Sums of squares for a spin-½ chain with XYY and XZ terms

Each site n ∈ ℤ has a spin ½, with Pauli matrices Xₙ, Yₙ, Zₙ, and

H = Σₙ [−XₙYₙ₊₁Yₙ₊₂ − XₙZₙ₊₁].

Bound the ground-state energy per site, e, by writing H as a constant plus squares.

Bounds are rounded outwards (lower ones down, upper ones up), but values after ≈ are rounded to the nearest. Gaps come from the printed numbers.

Term by term, e ≥ −2. Anticommuting terms do better, with a term shared among its translates where that helps: (−0.5X₁Y₂Y₃ − X₁Z₂ − 0.5X₂Y₃Y₄)² = 1.5, so e ≥ −√1.5 ≥ −1.225.

A square A†A has a nonnegative mean, and a Pauli string's lies in [−1, 1]. Write ≃ for equality once summed over translates.
A = 7 − 4X₁Z₂ − 2X₂Z₃ − 2X₁Y₂Y₃ − 4X₂Y₃Y₄ has A†A = 89 − 56X₁Z₂ − 28X₂Z₃ − 28X₁Y₂Y₃ + 8X₁Z₂X₃ − 56X₂Y₃Y₄ ≃ 89 − 84X₁Z₂ − 84X₁Y₂Y₃ + 8X₁Z₂X₃.
The summand of H is then ≃ (1/84) A†A − 89/84 − (2/21) X₁Z₂X₃, so e ≥ −89/84 − 2/21 = −97/84 ≈ −1.1548.

A better choice:
B = 12 − 7X₁Z₂ − X₂X₃ − 3X₂Z₃ − 5X₁Y₂Y₃ − 6X₂Y₃Y₄ − X₂Z₃X₄ has B†B = 265 + 6X₄ − 168X₁Z₂ − 24X₂X₃ − 72X₂Z₃ + 12X₃Z₄ − 120X₁Y₂Y₃ + 30X₁Z₂X₃ − 10X₁Z₂Z₃ − 144X₂Y₃Y₄ − 24X₂Z₃X₄ + 10X₁Z₂X₃X₄ ≃ 265 + 6X₁ − 24X₁X₂ − 228X₁Z₂ − 264X₁Y₂Y₃ + 6X₁Z₂X₃ − 10X₁Z₂Z₃ + 10X₁Z₂X₃X₄.
C = 8 − 4X₁Z₂ + 2iX₂Y₃ − 3X₂Z₃ + 2X₃X₄ − 3X₁Y₂Y₃ − 3X₂Y₃Y₄ − X₂Z₃X₄ has C†C = 116 − 12X₃ + 6X₄ − 76X₁Z₂ − 48X₂Z₃ + 28X₃X₄ + 6X₃Z₄ − 32X₁Y₂Y₃ + 18X₁Z₂X₃ − 48X₂Y₃Y₄ − 24X₂Z₃X₄ + 12X₂Z₃Z₄ − 10X₁Z₂X₃X₄ ≃ 116 − 6X₁ + 28X₁X₂ − 118X₁Z₂ − 80X₁Y₂Y₃ − 6X₁Z₂X₃ + 12X₁Z₂Z₃ − 10X₁Z₂X₃X₄.
The summand of H is then ≃ 0.00301 B†B + 0.0026 C†C − 1.09925 − 0.00246 X₁ − 0.00056 X₁X₂ − 0.00692 X₁Z₂ + 0.00264 X₁Y₂Y₃ − 0.00246 X₁Z₂X₃ − 0.0011 X₁Z₂Z₃ − 0.0041 X₁Z₂X₃X₄, so e ≥ −1.11949, after subtracting the sizes of the leftover strings.

Matrix-product states of bond dimension χ give e ≤ −1.002 (χ = 2), −1.015 (χ = 4) and −1.0162 (χ = 8 to 32). From its unrounded means, the best has ⟨B†B⟩ = 24 and ⟨C†C⟩ = 7.1. With their weights these contribute 0.072 + 0.018 = 0.090 to its excess of about 0.103 over −1.11949, and the leftover strings the rest. The best product state found has −0.5379, which puts the correlation energy at about 0.4783. Gaps to −1.0162 below are fractions of that.

A semidefinite program finds the best squares built from all strings, of limited length, in a window of sites, with leftover terms of H bounded by their size:

most factors | most sites spanned | window | strings | e ≥ | gap | time
1 | 1 | 4 | 13 | −2 | 206% | 0.01 s
1 | 1 | 12 | 37 | −2 | 206% | 0.02 s
2 | 2 | 4 | 40 | −1.116 | 21% | 0.03 s
2 | 2 | 10 | 112 | −1.107 | 19% | 0.3 s
2 | 3 | 6 | 100 | −1.065 | 10% | 0.2 s
3 | 3 | 4 | 112 | −1.069 | 11% | 0.2 s
3 | 3 | 6 | 208 | −1.0260 | 2.0% | 3 s
2 | 3 | 10 | 184 | −1.062 | 9.6% | 2 s

So −1.0260 ≤ e ≤ −1.0162. The lower bound comes from the row (3, 3, 6), by a separate certificate that is not printed. The row (2, 3, 6) falls from −1.065 to −1.100 when the squares may not use XₙYₙ₊₁ anywhere, −1.094 without Yₙ, −1.089 without XₙYₙ₊₂, −1.089 without Xₙ, −1.079 without YₙYₙ₊₁, −1.073 without XₙZₙ₊₁, −1.070 without the identity and −1.070 without ZₙYₙ₊₁. Other strings, which it uses no more than these, were not tested.

uncertified mean | best row's optimum | trial state
XₙYₙ₊₁Yₙ₊₂ | 0.471 | 0.447
XₙZₙ₊₁ | 0.555 | 0.569
Xₙ | 0.438 | 0.478
XₙXₙ₊₁ | 0.110 | 0.100
XₙZₙ₊₁Xₙ₊₂ | 0.661 | 0.679
XₙZₙ₊₁Zₙ₊₂ | 0.091 | 0.132
XₙZₙ₊₁Xₙ₊₂Xₙ₊₃ | 0.345 | 0.341